Glauber dynamics of the Ising antiferromagnet in a field on the Shastry–Sutherland lattice

Every site of the Shastry–Sutherland lattice (each site has 4 axial bonds and 1 diagonal bond) has a spin + or −. A configuration's weight has a factor 4/5 per axial bond with equal spins, 3/5 per diagonal bond with equal spins and 5 per +. At rate 1 each site is redrawn given the rest. Bound the generator's least nonzero decay rate Δ, for all large periodic systems whose sides are multiples of 6 cells.

All bounds and ranges are rounded outwards (lower limits down, upper ones up). The percentage width comes from the printed bounds.

Dobrushin's bound. A one-site difference between two coupled copies heals at rate 1. It spreads to a neighbour no faster than its influence, the total variation by which it changes that neighbour's law. So Δ ≥ 1 − Σ influence. Throughout, outside neighbours are treated as independent, even if shared or adjacent, which only adds cases. A site's law, as one neighbour (the partner) changes, with one row for each value of its odds:
other neighbours | odds +:− without the partner | P(+) if the partner is +, − | influence (decimals rounded up)
axial bond:
axial +++, diagonal + | 192:125 | 768/1393, 48/73 | 0.1063
axial +++, diagonal − | 64:15 | 256/331, 16/19 | 432/6289
axial ++−, diagonal + | 12:5 | 48/73, 3/4 | 27/292
axial ++−, diagonal − | 20:3 | 16/19, 25/28 | 27/532
axial +−−, diagonal + | 15:4 | 3/4, 75/91 | 27/364
axial +−−, diagonal − | 125:12 | 25/28, 625/673 | 675/18844
axial −−−, diagonal + | 375:64 | 75/91, 1875/2131 | 0.0557
axial −−−, diagonal − | 3125:192 | 625/673, 15625/16393 | 0.0245
diagonal bond:
axial ++++ | 256:125 | 768/1393, 256/331 | 0.2221
axial +++− | 16:5 | 48/73, 16/19 | 256/1387
axial ++−− | 5:1 | 3/4, 25/28 | 1/7
axial +−−− | 125:16 | 75/91, 625/673 | 0.1046
axial −−−− | 3125:256 | 1875/2131, 15625/16393 | 0.0733
With the largest influences rounded up, 1 − (4·0.1063 + 1·0.2221) gives Δ ≥ 0.3527.

Pairs. Minus the generator is a sum H of projectors hₓ = 1 − (conditional average over site x), which commute unless adjacent, so H² ≥ H + Σ{h,h′} over bonds. Also {h,h′} ≥ −c(h + h′), with c the two sites' maximal correlation given the rest. The largest distinct values:
bond | their odds without each other | joint weights | c²
axial | 192:125, 192:125 | [[36864,30000], [30000,15625]] | 0.01128
diagonal | 256:125, 256:125 | [[196608,160000], [160000,46875]] | 0.0493
So the largest c on each bond equals the largest influence, and this gains nothing on Dobrushin.

The coefficient of h may depend on the other sites, which h leaves alone. An exact check shows {h,h′} + ah + a′h′ ≥ 0 with these a, listed by the site's odds without its partner, for partner +, −:
axial bond: 192:125 → 0.09, 0.15; 375:64 → 0.05, 0.12; 3125:192 → 0.03, 0.06; 64:15 → 0.07, 0.12; 125:12 → 0.04, 0.08; 12:5 → 0.08, 0.15; 20:3 → 0.05, 0.1; 15:4 → 0.07, 0.14
diagonal bond: 256:125 → 0.2, 0.29; 3125:256 → 0.07, 0.31; 16:5 → 0.17, 0.29; 125:16 → 0.1, 0.27; 5:1 → 0.13, 0.27
Over its bonds, a site's a add up, for example, to 4·0.09 + 0.2 = 0.56 amid axial ++++, diagonal +; 0.15 + 3·0.08 + 0.17 = 0.56 amid axial +++−, diagonal +; 2·0.15 + 2·0.07 + 0.13 = 0.57 amid axial ++−−, diagonal +; 4·0.07 + 0.29 = 0.57 amid axial ++++, diagonal −; 0.12 + 3·0.05 + 0.29 = 0.56 amid axial +++−, diagonal −; 2·0.04 + 2·0.1 + 0.27 = 0.55 amid axial ++−−, diagonal −; 0.05 + 3·0.14 + 0.1 = 0.57 amid axial +−−−, diagonal +. The largest possible sum is 0.57, so Δ ≥ 0.43.

Clusters. A semidefinite program shares the products in H² among the bonds and the connected sets of k sites, so that each set's Σb{h,h′} + Σah is ≥ 0 for every boundary. Then Δ ≥ 1 − Σa, summed over the sets that contain a site.
k | shapes | boundary cases | Δ ≥ (each a constant) | Δ ≥ (each a depends on the neighbours) | unknowns in the latter | seconds
2 | 2 | 51 | 0.353 | 0.472 | 26 | 0.05
3 | 3 | 487 | 0.682 | 0.711 | 143 | 1
Without the positive products of non-neighbours, k = 3 gives 0.711.

Upper bound. Δ ≤ ⟨H²⟩/⟨H⟩ for any test function. Take Σεₓuₓ, with u = 1, −1 on +, − and ε having phases in multiples of π/3 whose differences have mean cosine −1/2 on axial bonds and −1/2 on diagonal bonds (averaging over the pattern's symmetric images gives every such bond that mean). With dₓ = hₓuₓ, the ratio is 1 + 2Σ_bonds Re(ε*ε′)⟨dd′⟩/Σ_sites |ε|²⟨d²⟩. Each average lies between its extremes over all boundary conditions of a surrounding patch:
patch | ⟨d²⟩ | ⟨dd′⟩ axial | ⟨dd′⟩ diagonal | Δ ≤
9 sites (0.02 s) | 0.712 to 0.863 | 0.057 to 0.0802 | 0.121 to 0.171 | 0.798
14 sites (0.03 s) | 0.727 to 0.812 | 0.0582 to 0.0741 | 0.124 to 0.16 | 0.781
20 sites (0.5 s) | 0.748 to 0.776 | 0.0606 to 0.068 | 0.132 to 0.141 | 0.759
Per cell, the last is 1 + (−8·0.0606 − 2·0.132)/(4·0.776). So 0.711 ≤ Δ ≤ 0.759, a width of 6.3% of the upper bound.